Lower bounds from smaller clusters, for charges (+4, −1, −1, −1) of masses (10, 3, 2, 1)

Four point charges move in continuous three-dimensional space, with H = Σ pᵢ²/2mᵢ + Σᵢ<ⱼ qᵢqⱼ/rᵢⱼ and ħ = 1. Particles 1 to 4 have charges +4, −1, −1, −1 and masses 10, 3, 2, 1. E is the bottom of the spectrum, at zero total momentum. Labels such as 12 name groups of particles. Bound E by splitting H.

Bounds are rounded outwards (lower ones down, upper ones up). Gaps, and percentages of them, come from the printed numbers.

If H is split into pieces, E is at least the sum of their ground energies. An attraction −g/r with kinetic energy νk²/2, where the momentum k is conjugate to the separation, has the ground energy −g²/(2ν). An isolated pair has ν = 1/mᵢ + 1/mⱼ:
attracting pairs | g | ν | energy alone
12 | 4 | 13/30 | −18.46
13 | 4 | 0.6 | −40/3
14 | 4 | 1.1 | −80/11

Drop the repulsions (23, 24, 34) and divide each particle's kinetic energy equally among its attractions. Rounded down, the pairs get ν₁₂ = 11/30; ν₁₃ = 8/15; ν₁₄ = 31/30, so E ≥ −½[16/(11/30) + 16/(8/15) + 16/(31/30)] ≥ −44.561. Better, particle 1 gives all to 12. Then ν₁₂ = 13/30; ν₁₃ = 0.5; ν₁₄ = 1, and E ≥ −½[16/(13/30) + 16/0.5 + 16/1] ≥ −42.462.

At zero total momentum p₁ can be eliminated, and any combination Σcₙpₙ with cⱼ − cᵢ = 1 (and c₁ = 0) is conjugate to the separation of i and j. A semidefinite program picks
k₁₂ = p₂ + 0.134p₃ + 0.16p₄, ν₁₂ = 0.429
k₁₃ = 0.071p₂ + p₃ + 0.099p₄, ν₁₃ = 0.591
k₁₄ = 0.025p₂ + 0.03p₃ + p₄, ν₁₄ = 1.082
To three decimals, Σνk² is 0.433p₂² + 0.6p₃² + 1.099p₄² + 0.201p₂·p₃ + 0.2p₂·p₄ + 0.2p₃·p₄, and twice the kinetic energy is 0.433p₂² + 0.6p₃² + 1.1p₄² + 0.2p₂·p₃ + 0.2p₂·p₄ + 0.2p₃·p₄. Unrounded, the latter minus the former is positive semidefinite. So E ≥ −½[16/0.429 + 16/0.591 + 16/1.082] ≥ −39.579.

A triple can also keep part of a repulsion. Each takes a positive part of the kinetic form, which fixes its three ν (rounded here, with their shares of the isolated values; the rest of each is spent in triples that lack that pair). Its energy is at least inf (hφ)/φ for its Hamiltonian h and any φ > 0 (Barta). Here log φ is a polynomial of 255 terms in compactified distances, and Bernstein expansions verify the infimum. With optimized shares:
123: potential −2.84/r₁₂ − 2.68/r₁₃ + 1/r₂₃, with ν₁₂ = 0.3053 (70%), ν₁₃ = 0.3848 (64%), ν₂₃ = 0.5206 (62%). Its pair 12 alone would have −13.21, and the triple is above −18.1045.
124: potential −1.16/r₁₂ − 1.96/r₁₄ + 1/r₂₄, with ν₁₂ = 0.1278 (29%), ν₁₄ = 0.5078 (46%), ν₂₄ = 0.5127 (38%). Its pair 12 alone would have −5.264, and the triple is above −6.3747.
134: potential −1.32/r₁₃ − 2.04/r₁₄ + 1/r₃₄, with ν₁₃ = 0.2146 (36%), ν₁₄ = 0.5885 (54%), ν₃₄ = 0.6551 (44%). Its pair 13 alone would have −4.060, and the triple is above −5.3071.
So E ≥ −18.1045 − 6.3747 − 5.3071 ≥ −29.787.

From above, 200 correlated Gaussians give E ≤ −29.603, in ball arithmetic. Relative to that energy:
pieces | E ≥ | gap | seconds
pairs, equal shares | −44.561 | 51% | –
pairs, tuned shares | −42.462 | 43% | –
pairs, mixed momenta | −39.579 | 34% | 0.02
triples | −29.787 | 0.62% | 42
Thus −29.787 ≤ E ≤ −29.603, from the row for triples. Triples close 98% of the gap that pairs leave.

The rest is uncertified. The triples' own trial energies add up to −29.688, so up to about 54% of their gap comes from bounding them, and the rest from the splitting. With the repulsions dropped, the best triples would give about −39.5. In the Gaussian state the repulsion is 4.24 (23), 2.12 (24) and 1.93 (34), or 83% of the pairs' gap of 9.976. Each triple's mean in that state exceeds its bound. The last column is the loss, relative to |E|, of the best splitting without that triple and its copies.
triple | mean | excess, over all copies | loss without it
123 | −18.0391 | 0.0654 | 16%
124 | −6.3272 | 0.0475 | 8.3%
134 | −5.2373 | 0.0698 | 7.3%

The relaxations' optimal ⟨1/r⟩, beside the Gaussian state's:
pairs | coupling | pairs' optimum | triples' optimum | Gaussians
12 | −4 | 9.32 | 8.7 | 8.77
13 | −4 | 6.77 | 5.7 | 5.76
14 | −4 | 3.70 | 2.4 | 2.34
23 | +1 | dropped | 4.2 | 4.24
24 | +1 | dropped | 2.1 | 2.12
34 | +1 | dropped | 1.9 | 1.93